Stability against breakup of a trion on a neutral donor with hole mass 5 and electron masses 5, 1.5 and 1

Five point charges move in continuous three-dimensional space, with H = Σ pᵢ²/2mᵢ + Σᵢ<ⱼ qᵢqⱼ/rᵢⱼ and ħ = 1. Particles 1 to 5 have charges +1, +1, −1, −1, −1 and masses ∞, 5, 5, 1.5, 1. E is the bottom of the spectrum. Labels such as 13 name groups of particles. Is there a bound state, and by how much?

All bounds are rounded outwards (lower ones down, upper ones up). Percentages come from the printed numbers and, except the first trial function's, are rounded down.

By the HVZ theorem the continuum starts at the lowest breakup into two fragments. A trial energy proves binding only against lower bounds on those. A fragment with no attraction counts as 0, and a pair with attraction −g/r and ν = 1/mᵢ + 1/mⱼ has −g²/(2ν). Triples are bounded below by a verified local energy (Barta) or by their pairs, and quadruples by a splitting into triples. Upper bounds come from Gaussians or from their own breakups. Rounded outwards:
13: g = 1, ν = 0.2, energy −2.5
14: g = 1, ν = 2/3, energy −0.75
15: g = 1, ν = 1, energy −0.5
23: g = 1, ν = 0.4, energy −1.25
24: g = 1, ν = 13/15, energy [−0.57693, −0.57692]
25: g = 1, ν = 1.2, energy [−0.41667, −0.41666]
123: [−2.50356, −2.50000], not shown to be below its pair 13
124: [−0.76134, −0.75749], at least 0.99% below its pair 14
125: [−0.51866, −0.51669], at least 3.3% below its pair 15
134: [−2.50354, −2.50000], not shown to be below its pair 13
135: [−2.50404, −2.50000], not shown to be below its pair 13
145: [−0.75138, −0.75000], not shown to be below its pair 14
234: [−1.25190, −1.25000], not shown to be below its pair 23
235: [−1.25171, −1.25000], not shown to be below its pair 23
245: [−0.57788, −0.57692], not shown to be below its pair 24
1234: [−3.23368, −3.07692]
1235: [−3.01923, −2.91666]
1245: [−1.45059, −1.21352]
1345: [−2.50686, −2.50000]
2345: [−1.25220, −1.25000]

The breakups are:
fragments | their charges | energy
245 + 13 | −1, 0 | [−3.07788, −3.07692]
135 + 24 | −1, 0 | [−3.08097, −3.07692]
1234 + 5 | 0, −1 | [−3.23368, −3.07692]
134 + 25 | −1, 0 | [−2.92021, −2.91666]
1235 + 4 | 0, −1 | [−3.01923, −2.91666]
123 + 45 | +1, −2 | [−2.50356, −2.50000]
1345 + 2 | −2, +1 | [−2.50686, −2.50000]
235 + 14 | −1, 0 | [−2.00171, −2.00000]
145 + 23 | −1, 0 | [−2.00138, −2.00000]
234 + 15 | −1, 0 | [−1.75190, −1.75000]
2345 + 1 | −2, +1 | [−1.25220, −1.25000]
1245 + 3 | 0, −1 | [−1.45059, −1.21352]
124 + 35 | +1, −2 | [−0.76134, −0.75749]
125 + 34 | +1, −2 | [−0.51866, −0.51669]
345 + 12 | −3, +2 | 0
The threshold is in [−3.23368, −3.07692].

A first trial function is exp(−Σ aᵢⱼrᵢⱼ²), with a₁₃ = 7.1, a₁₄ = 0.0043, a₁₅ = 0.0019, a₂₃ = 0.012, a₂₄ = 0.37, a₂₅ = 0.0013 and the rest zero. Its kinetic energy is (3/2)Σaν ≈ (3/2)(7.1 × 0.2 + 0.0043 × 2/3 + 0.0019 × 1 + 0.012 × 0.4 + 0.37 × 13/15 + 0.0013 × 1.2) ≈ 2.63. Each ⟨1/r⟩ is √(8/(πΩ)), where Ω is the pair's resistance in a network of conductances aᵢⱼ: Ω₁₂ = 58.82, Ω₁₃ = 0.1408, Ω₁₄ = 60.14, Ω₁₅ = 322.2, Ω₂₃ = 58.76, Ω₂₄ = 2.679, Ω₂₅ = 333.2, Ω₃₄ = 60.09, Ω₃₅ = 322.3, Ω₄₅ = 335.1. The potential energy is 0.2081 − 4.253 − 0.2058 − 0.08890 − 0.2082 − 0.9750 − 0.08742 + 0.2059 + 0.08889 + 0.08717 ≈ −5.23. The total, about −2.60, is 20% short of −3.23368.

Sums of such Gaussians, with every aᵢⱼ locally optimized as a random search adds terms, under a growing cap on their widths, give in ball arithmetic the upper bounds U. Margins are relative, and rounded down.
Gaussians | U | margin below −3.23368 | below −3.07692 (no proof) | seconds
1 | −2.603 | −19.6% | −15.5% | 0.08
4 | −3.028 | −6.37% | −1.59% | 0.4
12 | −3.072 | −5.00% | −0.160% | 1.2
35 | −3.07619 | −4.88% | −0.0238% | 2.4
100 | −3.07627 | −4.87% | −0.0212% | 5.6
300 | −3.07681 | −4.86% | −0.00358% | 26

The best U stays 1.1×10⁻⁴ above the fragments' upper bound, with ⟨r₄₅⟩ = 150 in the last trial state. So no binding is found, though these bounds don't exclude it. A separate splitting of H into triples gives E ≥ −3.784, so the binding energy is at most 0.708.